Casimir bounds for a Heisenberg magnet on a graph of seven sites and twelve bonds

Site i has spin sᵢ and spin vector Sᵢ (ħ = 1). Enclose the lowest eigenvalue E₀ of
  (a) H = S₁·S₂ + S₁·S₃ + 2S₁·S₄ + S₂·S₅ + S₂·S₆ + S₃·S₅ + S₃·S₆ + 2S₄·S₅ + 2S₄·S₆ + 2S₄·S₇ + 3S₅·S₇ + 3S₆·S₇, with all spins 1
  (b) H = S₁·S₂ + S₁·S₃ + 3S₁·S₄ + 3S₂·S₅ + 3S₂·S₆ + 3S₃·S₅ + 3S₃·S₆ + 3S₄·S₅ + 3S₄·S₆ + S₄·S₇ + 2S₅·S₇ + 2S₆·S₇, with all spins 1/2
  (c) H = S₁·S₂ + S₁·S₃ + 2S₁·S₄ + S₂·S₅ + S₂·S₆ + S₃·S₅ + S₃·S₆ + 2S₄·S₅ + 2S₄·S₆ + S₄·S₇ + S₅·S₇ + S₆·S₇, with all spins 1

(a) Giving each term its own lowest eigenvalue, E₀ ≥ −40. Larger blocks can do better, and the addition of angular momenta solves some of them.

If the spins of two groups of sites add up to p ≥ q, the scalar product of their spin vectors is at least −q(p + 1). Allowing stars (a site with some of its neighbours), write H as the sum of the left sides in
  S₁·(S₂ + S₃ + S₄) ≥ −1·4 = −4
  S₄·(S₁ + S₅ + S₆ + S₇) ≥ −1·5 = −5
  S₅·(S₂ + S₃ + S₄ + S₇) ≥ −5
  S₆·(S₂ + S₃ + S₄ + S₇) ≥ −5
  S₇·(S₅ + S₆) ≥ −1·3 = −3
  S₇·(S₄ + S₅ + S₆) ≥ −4
The shared terms add up: 1 + 1 = 2 for S₁·S₄, S₄·S₅, S₄·S₆, S₄·S₇; 1 + 1 + 1 = 3 for S₅·S₇, S₆·S₇. So E₀ ≥ −26.

Over all pairs of a group with total spin S, Σ Sᵢ·Sⱼ = [S(S+1) − Σ sᵢ(sᵢ+1)]/2. Allowing fully connected groups, write H as the sum of the left sides in
  S₁·S₄ ≥ −1·2 = −2
  S₁·(S₂ + S₃ + S₄) ≥ −4
  S₅·(S₂ + S₃ + S₄ + S₇) ≥ −5
  S₆·(S₂ + S₃ + S₄ + S₇) ≥ −5
  S₇·(S₅ + S₆) ≥ −3
  S₄·S₅ + S₄·S₇ + S₅·S₇ ≥ (0 − 3·2)/2 = −3
  S₄·S₆ + S₄·S₇ + S₆·S₇ ≥ −3
Here 1 + 1 = 2 for S₁·S₄, S₄·S₅, S₄·S₆, S₄·S₇; 1 + 1 + 1 = 3 for S₅·S₇, S₆·S₇. So E₀ ≥ −25. Allowing bipartite blocks (two groups with every bond between them) gains nothing.

For an upper bound, take the state with
  S₂ + S₃ + S₄ + S₇ (spin 4) and S₁ + S₅ + S₆ (spin 3) coupled to spin 1 up, with scalar product −15 and ⟨S₁ᶻ⟩ = ⟨S₅ᶻ⟩ = ⟨S₆ᶻ⟩ = −1/2, ⟨S₂ᶻ⟩ = ⟨S₃ᶻ⟩ = ⟨S₄ᶻ⟩ = ⟨S₇ᶻ⟩ = 5/8
In a group of sites at its largest spin p, Sᵢ acts as sᵢ/p times the group's spin, and an inner bond gives sᵢsⱼ. The moments follow from a rule: if spins p and q are coupled to total spin S with Sᶻ = S, the first has the mean z component [S(S+1) + p(p+1) − q(q+1)]/(2S + 2). This gives ⟨H⟩ = −5/4 − 5/4 + 2·(−5/4) − 5/4 − 5/4 − 5/4 − 5/4 + 2·(−5/4) + 2·(−5/4) + 2 + 3·(−5/4) + 3·(−5/4) = −41/2 = −20.5.

Hence −25 ≤ E₀ ≤ −20.5, a gap of 22% of the trial energy's depth below the spectrum's mean (at 0). Numerically (uncertified) E₀ ≈ −21.3710, so the lower bound has 81% of the slack.

(b) Term by term, E₀ ≥ −21.

Allowing stars, write H as the sum of the left sides in
  2S₁·S₄ ≥ −2·(1/2)·(3/2) = −3/2
  S₂·(S₁ + S₅ + S₆) ≥ −(1/2)·(5/2) = −5/4
  S₃·(S₁ + S₅ + S₆) ≥ −5/4
  S₄·(S₁ + S₅ + S₆ + S₇) ≥ −(1/2)·3 = −3/2
  2S₅·(S₂ + S₃ + S₄ + S₇) ≥ −2·(1/2)·3 = −3
  2S₆·(S₂ + S₃ + S₄ + S₇) ≥ −3
Here 2 + 1 = 3 for S₁·S₄; 1 + 2 = 3 for S₂·S₅, S₂·S₆, S₃·S₅, S₃·S₆, S₄·S₅, S₄·S₆. So E₀ ≥ −23/2 = −11.5. Allowing fully connected groups gains nothing. Allowing bipartite blocks gains nothing.

For an upper bound, take the state with
  S₂ + S₃ + S₄ + S₇ (spin 2) and S₁ + S₅ + S₆ (spin 3/2) coupled to spin 1/2 up, with scalar product −9/2 and ⟨S₁ᶻ⟩ = ⟨S₅ᶻ⟩ = ⟨S₆ᶻ⟩ = −1/6, ⟨S₂ᶻ⟩ = ⟨S₃ᶻ⟩ = ⟨S₄ᶻ⟩ = ⟨S₇ᶻ⟩ = 1/4
This gives ⟨H⟩ = −3/8 − 3/8 + 3·(−3/8) + 3·(−3/8) + 3·(−3/8) + 3·(−3/8) + 3·(−3/8) + 3·(−3/8) + 3·(−3/8) + 1/4 + 2·(−3/8) + 2·(−3/8) = −79/8 = −9.875.

Hence −11.5 ≤ E₀ ≤ −9.875, a gap of 16% of the trial energy's depth below the spectrum's mean (at 0). Numerically E₀ ≈ −10.2222, so the lower bound has 79% of the slack.

(c) Term by term, E₀ ≥ −30.

Allowing stars, write H as the sum of the left sides in
  S₁·(S₂ + S₃ + S₄) ≥ −1·4 = −4
  S₄·(S₁ + S₅ + S₆ + S₇) ≥ −1·5 = −5
  S₅·(S₂ + S₃ + S₄ + S₇) ≥ −5
  S₆·(S₂ + S₃ + S₄ + S₇) ≥ −5
Here 1 + 1 = 2 for S₁·S₄, S₄·S₅, S₄·S₆. So E₀ ≥ −19. Allowing fully connected groups gains nothing. Allowing bipartite blocks gains nothing.

For an upper bound, take the state with
  S₂ + S₃ + S₄ + S₇ (spin 4) and S₁ + S₅ + S₆ (spin 3) coupled to spin 1 up, with scalar product −15 and ⟨S₁ᶻ⟩ = ⟨S₅ᶻ⟩ = ⟨S₆ᶻ⟩ = −1/2, ⟨S₂ᶻ⟩ = ⟨S₃ᶻ⟩ = ⟨S₄ᶻ⟩ = ⟨S₇ᶻ⟩ = 5/8
This gives ⟨H⟩ = −5/4 − 5/4 + 2·(−5/4) − 5/4 − 5/4 − 5/4 − 5/4 + 2·(−5/4) + 2·(−5/4) + 1 − 5/4 − 5/4 = −33/2 = −16.5.

Hence −19 ≤ E₀ ≤ −16.5, a gap of 15% of the trial energy's depth below the spectrum's mean (at 0). Numerically E₀ ≈ −16.8832, so the lower bound has 85% of the slack.